Two qubits, and two modes with transverse and longitudinal coupling

With Pauli matrices X, Y, Z and untruncated oscillators a and b, in units of a's quantum,
H = a†a + b†b + 0.5X₁(a + a†) + 0.4(Z₁ − Z₂)(b + b†).
Bound the ground energy E from below, by sums of squares and by constraints on the ground state's moments.

Bounds are rounded outwards (lower ones down, upper ones up). Gaps and percentages come from the printed numbers, unless stated otherwise.

H is real and commutes with Z₂, Z₁(−1)^(a†a) and X₁X₂(−1)^(b†b). A Ritz state with up to 10 quanta gives E ≤ −0.77067462, which is S ≈ 0.771 below the uncoupled level at 0. Dropping the squares A†A with A = 0.5X₁ + a and A†A with A = 0.4(Z₁ − Z₂) + b leaves −0.57 + 0.32Z₁Z₂, so E ≥ −0.8900, a gap of 0.15 S.

Any other squares A†A may be dropped too, if what remains acts on the qubits alone. Letting A combine a, a†, b, b† and qubit operators of the same symmetry gives −0.8125, closing 65% of that gap. Further terms in A, the best pair first, with the runners-up in brackets:
iY₁b and iY₁b†: −0.7825, 90% closed (in their place, the pair with iY₁a would reach about −0.7825 and that with X₁Z₂b −0.7886).
Z₁Z₂a and Z₁Z₂a†: −0.7738, 97% closed (in their place, the pair with X₁Z₂b would reach about −0.7789 and that with X₁Z₂a −0.7811).
X₁Z₂b and X₁Z₂b†: −0.7718, 99% closed (in their place, the pair with iY₁a would reach about −0.7738 and that with X₁Z₂a −0.7738).

Pruned and rounded, such a certificate is H = R + Σ Qᵢⱼvᵢ†vⱼ, with Q positive semidefinite and given by its lower triangle:
v = (X₁, iY₁Z₂, a, a†, iY₁b, iY₁b†),
Q = [0.431; 0, 0.298; 0.394, −0.027, 0.954; 0.106, −0.027, 0, 0.046; −0.353, −0.41, −0.004, −0.097, 0.988; −0.047, 0.01, −0.097, −0.004, 0, 0.011].
v = (b),
Q = [0.001].
Expanding reproduces H's terms with oscillators, here up to adjoints:
X₁a: 0.394 + 0.106 = 0.5
Z₁b: 0.353 + 0.047 = 0.4
Z₂b: −0.41 + 0.01 = −0.4
a†a: 0.954 + 0.046 = 1
b†b: 0.988 + 0.011 + 0.001 = 1
iY₁Z₂a: 0.027 − 0.027 = 0
iY₁ab: 0.097 − 0.097 = 0
iY₁b†a: 0.004 − 0.004 = 0
What remains is R = −0.786, so E ≥ −0.786. This short version closes 87% of the first gap.

Allowing every A that is linear in the oscillators is the same as minimizing ⟨H⟩ over moments of degree 2 with all ⟨A†A⟩ ≥ 0, and gives −0.7718. An eigenstate also has ⟨[H, O]⟩ = 0, which that optimum violates. For example, with shares from unrounded bounds:
[H, Z₁b] = −0.4 + 0.4Z₁Z₂ − Z₁b − i(Y₁ab + Y₁a†b) has the mean 0.0058. Imposed alone, it closes 1.9% of what is left.
[H, X₁a] = −0.5 − X₁a + 0.8i(Y₁ab + Y₁b†a) has the mean 0.0050. Imposed alone, it closes 1.2% of what is left.
[H, iY₁Z₂a] = −0.5Z₁Z₂ − iY₁Z₂a − Z₁Z₂a² − Z₁Z₂a†a + 0.8(X₁Z₂ab + X₁Z₂b†a) has the mean 0.0039. Imposed alone, it closes under 1% of what is left.
A ground state has ⟨O†[H, O]⟩ ≥ 0 as well, since O cannot lower its energy. The cases that limit the fourth moments are
O = a²: ⟨X₁a†²a + 2a†²a²⟩ ≤ 0.
O = ab: ⟨0.4(Z₁a†b†a − Z₂a†b†a) + 0.5X₁a†b†b + 2a†b†ab⟩ ≤ 0.
O = b²: ⟨0.8(Z₁b†²b − Z₂b†²b) + 2b†²b²⟩ ≤ 0.

In the table O runs over the products whose commutator fits the degree, and ⟨Oᵢ†[H, Oⱼ]⟩ is a positive matrix.
constraints | moments | lower bound | gap/S | time
degree 2: squares | 17 | −0.7718 | 0.0015 | 20 ms
and [H, O] | 17 | −0.77157 | 0.0012 | 20 ms
and O†[H, O] | 17 | −0.77157 | 0.0012 | 30 ms
degree 4: squares alone | 75 | −0.7718 | 0.0015 | 60 ms
and O†[H, O] for O = a², ab, b² | 75 | −0.770701 | 3.4e-5 | 60 ms
and [H, O] | 75 | −0.770692 | 2.3e-5 | 60 ms
and O†[H, O] | 75 | −0.77067463 | 1.3e-8 | 0.2 s
Squares of degree 4 alone gain nothing, as their quartic terms cannot cancel. The solver's residuals are bounded with the ground state's ‖aᵏψ‖ ≤ 0.5ᵏ and ‖bᵏψ‖ ≤ 0.8ᵏ, which follow from taking those powers for O. Maximizing ⟨H⟩ under the last row's constraints gives E ≤ −0.7706744 with no trial state.

With ⟨H⟩ held below the Ritz bound, the sixth row encloses these moments of the equal mixture of ground states:
moment | first row's optimum (uncertified) | proved
⟨X₁a⟩ | −0.286 | [−0.2816, −0.2814]
⟨Z₁b⟩ | −0.677 | [−0.6765, −0.6764]
⟨Z₂b⟩ | 0.743 | [0.7443, 0.7444]
⟨a²⟩ | 0.143 | [0.1407, 0.1408]
⟨a†a⟩ | 0.091 | [0.0880, 0.0881]
⟨b†b⟩ | 0.559 | [0.5593, 0.5595]